Moment hierarchy for the spin-1/2 XY model on the bilayer triangular lattice, J = (1, 1)

Spins 1/2 with Pauli matrices X, Y, Z sit on the infinite bilayer triangular lattice. Its 2D cell has two sites (A1, A2), and A1(1,0) is A1 shifted by (1,0) cells. Each cell's seven bonds form two symmetry classes:
class 1, J₁ = 1: A1–A1(1,0), A1–A1(0,1), A1–A1(1,−1), A2–A2(1,0), A2–A2(0,1), A2–A2(1,−1) (in a layer, making separate nets)
class 2, J₂ = 1: A1–A2 (rungs, making dimers)
H = Σ J (XᵢXⱼ + YᵢYⱼ) counts each bond once. Bound the ground-state energy per site, e.

Bounds and proved ranges are rounded outwards (lower ends down, upper ends up). Gaps and percentages come from the printed numbers.

Let t₁, t₂ be the means of ⟨XX + YY⟩ over each class. Then e = 3t₁ + 0.5 t₂. Averaged over spin rotations about z, a bond has ⟨XX⟩ = ⟨YY⟩ = t/2. Squares give a first bound. Products are symmetrized, so that anticommuting strings cancel, and a string outside H is bounded by ±1.
Call A1 site 0 and A1(1,0), A1(−1,0), A1(0,1), A1(0,−1), A1(1,−1), A1(−1,1), A2 sites 1 to 7, with T₁ = X₀X₁+X₀X₂+X₀X₃+X₀X₄+X₀X₅+X₀X₆+Y₀Y₁+Y₀Y₂+Y₀Y₃+Y₀Y₄+Y₀Y₅+Y₀Y₆ and T₂ = X₀X₇+Y₀Y₇. For V = 7.9 + 0.9 T₁ + T₂,
  0 ≤ V² = 62.41 + 14.22 T₁ + 15.8 T₂ + 0.81 T₁² + 1.8 T₁T₂ + T₂².
On average T₁ = 6t₁, T₂ = t₂, T₁² ≤ 60 + 12t₁, T₁T₂ ≤ 12 and T₂² ≤ 4, so 95.04 t₁ + 15.8 t₂ ≥ −136.61.
Multiplying by 0.03157 gives e ≥ −4.31278 + R, with the remainder R = −0.00042 t₁ + 0.0012 t₂ (rounded away from zero). Since t₁ ≤ 2 and t₂ ≥ −2, R ≥ −0.00324. So e ≥ −4.3161.

Any state bounds e from above. These repeat a unit along the given cell vectors, perhaps with commuting or disjoint gates on top, so that interval arithmetic can evaluate them on the infinite lattice.
optimized unit | repeated by | e ≤
six unentangled spins | (1,1) (1,−2) | −2 + 10⁻⁶
six spins with 21 commuting gates exp(−iθSᶻSᶻ), one a bond, in local axes | (1,1) (1,−2) | −2.1009
one 16-site and one 2-site cluster | (3,0) (0,3) | −2.0835
one 16-site and one 8-site cluster joined by four 4-site and two 3-site gates | (3,0) (2,−4) | −2.1123

The matrix ⟨P†Q⟩ over any list of operators is positive semidefinite in every state. A ground state averaged over symmetries keeps its energy, so entries can be equated under translations and 24 point operations, and many vanish or coincide by spin symmetries and time reversal. Optimizing over the remaining entries, or moments, is a semidefinite program, whose dual certificate is verified in interval arithmetic. The list is centred on A1, with 1 included, and reach is the sum of an operator's sites' distances from the centre, in bonds. For example, with A1, A1(1,0), A2, A1(−1,0) as sites 0 to 3, the matrix's real part includes
P \ Q | X₀ | X₁ | X₂ | iZ₀Y₂ | iZ₀Y₃
X₀ | 1 | (1/2)t₁ | (1/2)t₂ | (1/2)t₂ | (1/2)t₁
X₁ | (1/2)t₁ | 1 | ⟨X₁X₂⟩ | 0 | 0
X₂ | (1/2)t₂ | ⟨X₁X₂⟩ | 1 | −⟨Z₀Z₂⟩ | 0
iZ₀Y₂ | (1/2)t₂ | 0 | −⟨Z₀Z₂⟩ | 1 | ⟨X₁X₂⟩
iZ₀Y₃ | (1/2)t₁ | 0 | 0 | ⟨X₁X₂⟩ | 1

rung | operators added (how many) | moments | e ≥ | relative gap to −2.1123 | uncertified t₁, t₂ | seconds
1 | X, Y, Z to reach 1 (24); H's own bond strings to reach 1 (14) | 10 | −3.0495 | 44% | −0.78, −1.41 | <0.1
2 | X, Y, Z to reach 2 (78); H's own bond strings to reach 2 (26) | 38 | −2.7072 | 28% | −0.67, −1.42 | <0.1
3 | other Pauli strings on bonds to reach 2 (91) | 71 | −2.3924 | 13% | −0.57, −1.37 | <0.1
4 | products of spins two steps apart to reach 2 (297) | 393 | −2.3457 | 11% | −0.56, −1.34 | 0.3
5 | three-spin products to reach 2 (567) | 393 | −2.2957 | 8.7% | −0.54, −1.33 | 0.5
6 | X, Y, Z to reach 4 (294); H's own bond strings to reach 4 (122); other Pauli strings on bonds to reach 4 (427); products of spins two steps apart to reach 3 (621) | 3304 | −2.2309 | 5.6% | −0.53, −1.27 | 18
Three-spin products live on connected triples.

Starting from rung 5's −2.2957, each group of operators is either dropped or extended by one shell, and the extensions' gains were used to choose rung 6:
operators | e ≥ if dropped | next reach (how many) | moments | e ≥ if extended
X, Y, Z | −2.2957 | 3 (168) | 948 | −2.2839
H's own bond strings | −2.2957 | 3 (86) | 550 | −2.2788
other Pauli strings on bonds | −2.3008 | 3 (301) | 803 | −2.2545
products of spins two steps apart | −2.3207 | 3 (621) | 1049 | −2.2663
three-spin products | −2.3457 | not run | – | –
Dropping three-spin products costs most, 0.05 or 27% of that rung's gap. Of the extensions that were run, that of other Pauli strings on bonds gains most, 0.0412 or 22% of that rung's gap. Adding other Pauli strings on bonds gained 0.3148 at first, but only 0.0051 of that is lost by dropping them now.

Rung 6 raises the −4.3161 worked out above to −2.2309, with a separate certificate that isn't printed. So −2.2309 ≤ e ≤ −2.1123, which is 0.1123 to 0.2309 below the unentangled state's −2. Diagonalizing 16 sites with periods (3,−2) (1,2) gives an uncertified −1.8757, which the upper bound rules out for the infinite lattice. Minimizing and maximizing a mean under rung 5 and e ≤ −2.1123 bounds it too.
symmetry-averaged mean | rung 6, uncertified | best trial state | proved range
t₁ | −0.532 | −0.510 | −0.592 to −0.421
t₂ | −1.267 | −1.168 | −1.694 to −0.674
XX on A1–A2(1,0) (2 steps) | 0.236 | not run | 0.100 to 0.284
XX on A1–A1(1,1) (2 steps) | 0.392 | not run | −0.031 to 0.556
XX on A1–A2(1,1) (3 steps) | −0.404 | not run | −0.611 to 0.162
XX on A1–A2(2,0) (3 steps) | 0.173 | not run | −0.505 to 0.505
XX on A1–A2(2,1) (4 steps) | 0.204 | not run | not run

At other values of J₂, rung 5 and a state with commuting gates, its repeating unit and angles chosen afresh for each row, give these bounds, beside the rung's uncertified means:
J₂ | e ≥ | e ≤ | relative gap | t₁ | t₂ | XX on A1–A2(1,0)
0.25 | −1.8691 | −1.7085 | 9.4% | −0.59 | −0.87 | 0.22
0.5 | −1.9908 | −1.8330 | 8.6% | −0.57 | −1.07 | 0.23
0.75 | −2.1353 | −1.9639 | 8.7% | −0.56 | −1.23 | 0.24
1.25 | −2.4660 | −2.2438 | 9.9% | −0.53 | −1.39 | 0.24
1.5 | −2.6434 | −2.3925 | 10% | −0.52 | −1.44 | 0.24
2 | −3.0148 | −2.7069 | 11% | −0.50 | −1.53 | 0.23